A Landau-level droplet of seven bosons at L = 37 with V₀, V₂ and V₄ repulsion: bounds from smaller clusters

Seven bosons in the plane are restricted to one Landau level, with orbitals of angular momentum 0, 1, 2, … and total angular momentum L = 37, which leaves 4,526 states. A pair of relative angular momentum m (even) has the energy V_m = 1 at m = 0, 0.5 at m = 2, 0.25 at m = 4 and 0 beyond. Bound the least interaction energy E.

Bounds are rounded outwards (lower ones down, upper ones up), the certificate's constant down, and the first term of each S(x) up. Gaps come from the printed numbers.

The energy is Σ V_m n_m, where n_m ≥ 0 is the mean number of pairs with that m, so conditions on the n_m bound it from below. The m of the 21 pairs sum to 7/2 times the part of L that isn't in the centre of mass, so Σ m n_m ≤ 7·37/2 = 129.5, a mean m ≤ 37/6. That allows n₆ = 21, so it gives only E ≥ 0.

The guiding-centre structure factor at wave number √x is a mean square. Averaged over directions, that says S(x) = 3.5 exp(x/2) + Σ n_m L_m(x) ≥ 0, with Laguerre's L_m. With the first term rounded up, that optimum has S(0.6) ≈ 4.73 + 21·(−0.543) ≈ −6.7. Imposing it at 19 points up to x = 5 gives 3.19, at n₀ ≈ 3.19, n₆ ≈ 15.57, n₁₂ ≈ 0.803, n₁₈ ≈ 1.10 and n₂₀ ≈ 0.330 (rounded afterwards). The rounded certificate is V_m ≥ 0.4748 − 0.0316 m + 0.503 L_m(0.5) + 0.00626 L_m(0.6) + 0.0156 L_m(4) for m = 0, 2, …, 36, so E ≥ 21·0.4748 − 0.0316·129.5 − 0.503·4.5 − 0.00626·4.73 − 0.0156·25.87 ≥ 3.18. The unrounded certificate, which isn't printed, proves the stronger 3.19.

Clusters give another bound. Let e_k(M) be the least energy of k particles with angular momentum M. Any k of the seven have the same energy per pair as the whole, and a mean internal M ≤ 37(k − 1)/6, so the lower convex hull of e_k over all M ≤ 37 bounds that energy. Only M near the mean are listed, but the hull also takes in the others, bounded by diagonalization or by the hull for k − 1.
k = 3, mean M ≤ 37/3: for M = 8 to 17, e₃ ≥ 0.8437, 0.5856, 0.5856, 0.5833, 0.2267, 0.2267, 0.2267, 0.0532, 0.0532, 0.0532. The hull rests on M = 12 and 15, so E ≥ (21/3)·[(8/9)·0.2267 + (1/9)·0.0532] ≥ 1.45.
k = 4, mean M ≤ 37/2: for M = 14 to 23, e₄ ≥ 1.4866, 1.2941, 1.0911, 1.0911, 0.9792, 0.9094, 0.6552, 0.6552, 0.5991, 0.5991. The hull rests on M = 16 and 20, so E ≥ (21/6)·[(3/8)·1.0911 + (5/8)·0.6552] ≥ 2.86.
k = 5, mean M ≤ 74/3: for M = 20 to 29, e₅ ≥ 2.301, 2.2453, 2.1522, 1.9758, 1.8462, 1.694, 1.6693, 1.6146, 1.4301, 1.3408. The hull rests on M = 20 and 25, so E ≥ (21/10)·[(1/15)·2.301 + (14/15)·1.694] ≥ 3.64.

From above, the best single configuration, in the orbitals 1² 7⁵ (exponents are occupations), has n₀, n₂, …, n₁₄ ≈ 3.22, 6.00, 0.92, 5.23, 1.48, 0.92, 1.13, 2.09 and, from all its unrounded n_m, E ≤ 6.46. Diagonalization gives 1.76, 3.98, 2.59, 5.41, 2.72, 1.55, 1.30, 0.94 and E ≤ 4.40.
bound | largest matrix | E ≥ | gap/4.40 | time
pairs | 1 | 0.00 | 100% | –
pairs and S(x) | 1 | 3.19 | 28% | 8 ms
k = 3 | 33 | 1.45 | 67% | 9 ms
k = 4 | 185 | 2.86 | 35% | 30 ms
k = 5 | 1342 | 3.64 | 17% | 2 s

For L = 34 to 39, the best of these methods, rerun at each L (reaching k = 5, 5, 5, 5, 5 and 4, with clusters capped at 1,600 states), put E in [4.15, 4.95], [3.98, 4.69], [3.81, 4.56], [3.64, 4.40], [3.49, 4.27], [2.97, 4.16].